A donor and its image at an impenetrable interface

Let r₁ and r₂ be the distances from z = −0.5 and z = 0.5 on the axis. An electron is kept to z > 0, with ψ = 0 on the boundary and H = −½∇² + 0.5/r₁ − 1/r₂ (its own image is neglected), in effective atomic units. Enclose E, the lowest level that is odd in y, in the continuum (y, z) plane.

Bounds are rounded outwards (lower ones down, upper ones up), as are the least and greatest ratios before they are added. Gaps come from the printed numbers.

Removing the wall and the repulsion gives E ≥ −2/9.

With ξ, η = (r₁ ± r₂) and ψ = y f(ξ)g(η), 2r₁r₂(H − ε)ψ/ψ = α(ξ) + β(η), where
  αf = (1 − ξ²)f″ − 3ξf′ − (½εξ² + ½ξ)f,
  βg = (η² − 1)g″ + 3ηg′ + (½εη² − 1.5η)g.
For positive f and g that vanish at the wall, min α + min β ≥ 0 proves E ≥ ε, and max α + max β ≤ 0 proves E ≤ ε, since (H − ε)ψ/ψ then has one sign (Barta). Write ε = −p²/0.5. Put t = (ξ − 1)/(ξ + 1) in f and η = 1 − t in g, with derivatives in t from now on. The form f = e^(−pξ)(ξ + 1)^σ u(t), with σ = 0.25/p − 1.5, keeps α bounded. When a quotient's numerator and denominator are expanded in t^j(1 − t)^(n − j), it is a weighted mean of the ratios of their coefficients.

At p = 0.114:
  6498αu = −(6498t − 12996t² + 6498t³)u″ − (9747 − 6953.088t − 5757t²)u′ − (7696.735992 + 5372t)u,
  u = 5 + 2t,
  α = (−57977.67996 − 28347.295984t + 770t²)/[6498(5 + 2t)],
  with ratios −57977.67996/32490 ≈ −1.7845, −144302.655904/77976 ≈ −1.8506, −85554.975944/45486 ≈ −1.8809.
  βg = −(2t − t²)g″ − (3 − 3t)g′ − (1.512996 − 1.525992t + 0.012996t²)g, and a finite β needs g″(1) = 0,
  g = (1 − t)(22 − 3t + t³) = 22 − 25t + 3t² + t³ − t⁴,
  β = (41.714088 + 8.110812t − 31.863888t² + 22.525992t³ + 1.525992t⁴ − 0.012996t⁵)/(22 − 3t + t³),
  with ratios 41.714088/22 ≈ 1.8961, 216.681252/107 ≈ 2.0251, 417.72024/208 ≈ 2.0083, 392.74008/203 ≈ 1.9347, 192/100 ≈ 1.9200, 42/20 ≈ 2.1000.
Since −1.881 + 1.896 > 0, E ≥ −0.02600.

At p = 0.111:
  24642αu = −(24642t − 49284t² + 24642t³)u″ − (36963 − 23151.048t − 24753t²)u′ − (31617.099918 + 23213t)u,
  u = 5 + 3t,
  α = (−268974.49959 − 141463.155754t + 4620t²)/[24642(5 + 3t)],
  with ratios −268974.49959/123210 ≈ −2.1831, −679412.154934/320346 ≈ −2.1209, −405817.655344/197136 ≈ −2.0586.
  βg = −(2t − t²)g″ − (3 − 3t)g′ − (1.512321 − 1.524642t + 0.012321t²)g,
  g = (1 − t)(20 − 3t + t³) = 20 − 23t + 3t² + t³ − t⁴,
  β = (38.75358 + 5.029803t − 31.820346t² + 22.524642t³ + 1.524642t⁴ − 0.012321t⁵)/(20 − 3t + t³),
  with ratios 38.75358/20 ≈ 1.9377, 198.797703/97 ≈ 2.0495, 375.834666/188 ≈ 1.9991, 344.778222/183 ≈ 1.8840, 165/90 ≈ 1.8333, 36/18 ≈ 2.0000.
Since −2.058 + 2.050 < 0, E ≤ −0.02464.

Polynomials fitted to flatten α and β do better, and are checked exactly. Numerical solutions guide the fits and each ε. The ranges are taken at ε ≈ E, and gaps are relative to the free level's binding 2/9 for charge 1.
degree | range of α | range of β | lower | upper | relative gap | seconds
2 | 3.8e-4 | 1.5 | −0.030 | −0.018 | 0.054 | 0.1
3 | 4.6e-5 | 0.34 | −0.0262 | −0.0237 | 0.011 | 0.1
4 | 7.2e-6 | 0.10 | −0.02567 | −0.02496 | 0.0032 | 0.1
6 | 4.2e-7 | 0.0044 | −0.025346 | −0.025315 | 1.4e-4 | 0.1
8 | 4.8e-8 | 1.8e-4 | −0.0253319 | −0.0253306 | 5.9e-6 | 0.2
11 | 2.5e-9 | 1.3e-6 | −0.0253312421 | −0.0253312329 | 4.1e-8 | 0.2
α and β approach the separation constants −1.968 and 1.968 (uncertified).

Varying the nucleus's z:
nucleus's z | lower | upper
0.35 | −0.02342 | −0.02341
0.45 | −0.02466 | −0.02465
0.5 | −0.02534 | −0.02533
0.7 | −0.02854 | −0.02853